Effective mass along ∇x from the ground state's density, in a body-centred tetragonal lattice with space group I4/mmm

In the infinite continuum, H = −∇² + (∇²√ρ)/√ρ has ground state √ρ, where

ρ = 1 − 0.3 C₁
C₁ = cos x cos z + cos y cos z

The coordinates are the phases of the reciprocal basis vectors, in which ∇² = ∂x² + ∂y² + 0.75∂z². For small k along ∇x the lowest band is φ|k|². Bound φ = m/m*, which is also a mean-field condensate's superfluid fraction at this density.

Bounds and percentage ranges are rounded outwards (lower limits down, upper ones up). Percentages come from the printed numbers.

For periodic u, the state √ρ exp(iκ(x + u)) has energy κ²J, where J = ⟨ρ|∇(x + u)|²⟩ is a mean over the cell. The best u is exact to order κ², so φ = min J. Term by term, 0.4 ≤ ρ ≤ 1.6, so φ ≥ 0.4. By Cauchy–Schwarz, any conserved current also gives a lower bound. A uniform one gives φ ≥ 1/⟨1/ρ⟩ ≥ 0.94, and straight streamlines (Leggett) the mean of each line's harmonic mean, φ ≥ 0.97. At fixed x, ρ averages to 1, so no u(x) improves on φ ≤ 1.

Any u has a residual r = ∇·ρ∇(x + u), and correcting it would lower J by exactly ⟨r (−∇·ρ∇)⁻¹ r⟩. Replacing ρ there by its extremes puts the minimum between J − R/0.4 and J − R/1.6, where R = ⟨r (−∇²)⁻¹ r⟩. These five waves are needed, with −∇²f = tf:

wave | t | mean square
f₁ = sin x cos z | 1.75 | 1/4
f₂ = sin x cos y | 2 | 1/4
f₃ = sin 2x | 4 | 1/2
f₄ = sin x cos y cos 2z | 5 | 1/8
f₅ = sin 2x cos 2z | 7 | 1/4

∇x·∇C₁ = −f₁. So u = 0 has r = 0.3 f₁ and R = 0.3²×(1/4)/1.75 ≈ 0.01285714, giving 0.967 ≤ φ ≤ 0.992, which gains nothing from below. Next vary u in f₁.

−∇·(C₁∇f₁) = (1/2) f₂ + (1/2) f₃ + (5/4) f₄ + (7/8) f₅

With coefficient c₁, J = 1 − 0.15 c₁ + 0.4375 c₁². Near its minimum, u = 0.17 f₁ has J ≈ 0.987144 and
r = 0.0025 f₁ + 0.0255 f₂ + 0.0255 f₃ + 0.06375 f₄ + 0.044625 f₅.
Then R ≈ 0.000336 (its largest parts being 30% from f₄, 24% from f₃ and 24% from f₂), so 0.98630 ≤ φ ≤ 0.98694. The best u has the symmetry of ∇x·∇ρ, and all such waves up to a cutoff give:

symmetrized waves in u | J ≤ | φ ≥ | φ ≤ | width/(1 − φ) | time
1 with t ≤ 1.75 | 0.98715 | 0.98629 | 0.98693 | 4.8% | 1 ms
3 with t ≤ 4 | 0.98698 | 0.98651 | 0.98686 | 2.6% | 0.9 ms
7 with t ≤ 7 | 0.986778 | 0.986752 | 0.986772 | 0.15% | 2 ms
17 with t ≤ 13 | 0.9867670 | 0.9867643 | 0.9867663 | 0.015% | 1 ms
38 with t ≤ 23 | 0.98676572 | 0.98676562 | 0.98676570 | 0.00060% | 15 ms

So 1.01341179 ≤ m*/m ≤ 1.01341188. Second order in ρ − 1 gives 1 − 0.01285714, which is provably too high, by 2.8% to 2.9% of 1 − φ. Along ∇z, φ lies in [0.9800, 0.9801], so that direction is heavier.

Changing the modulation gives:

ρ | second order | certified φ
1 − 0.15 C₁ | 0.9968 | [0.9967, 0.9968]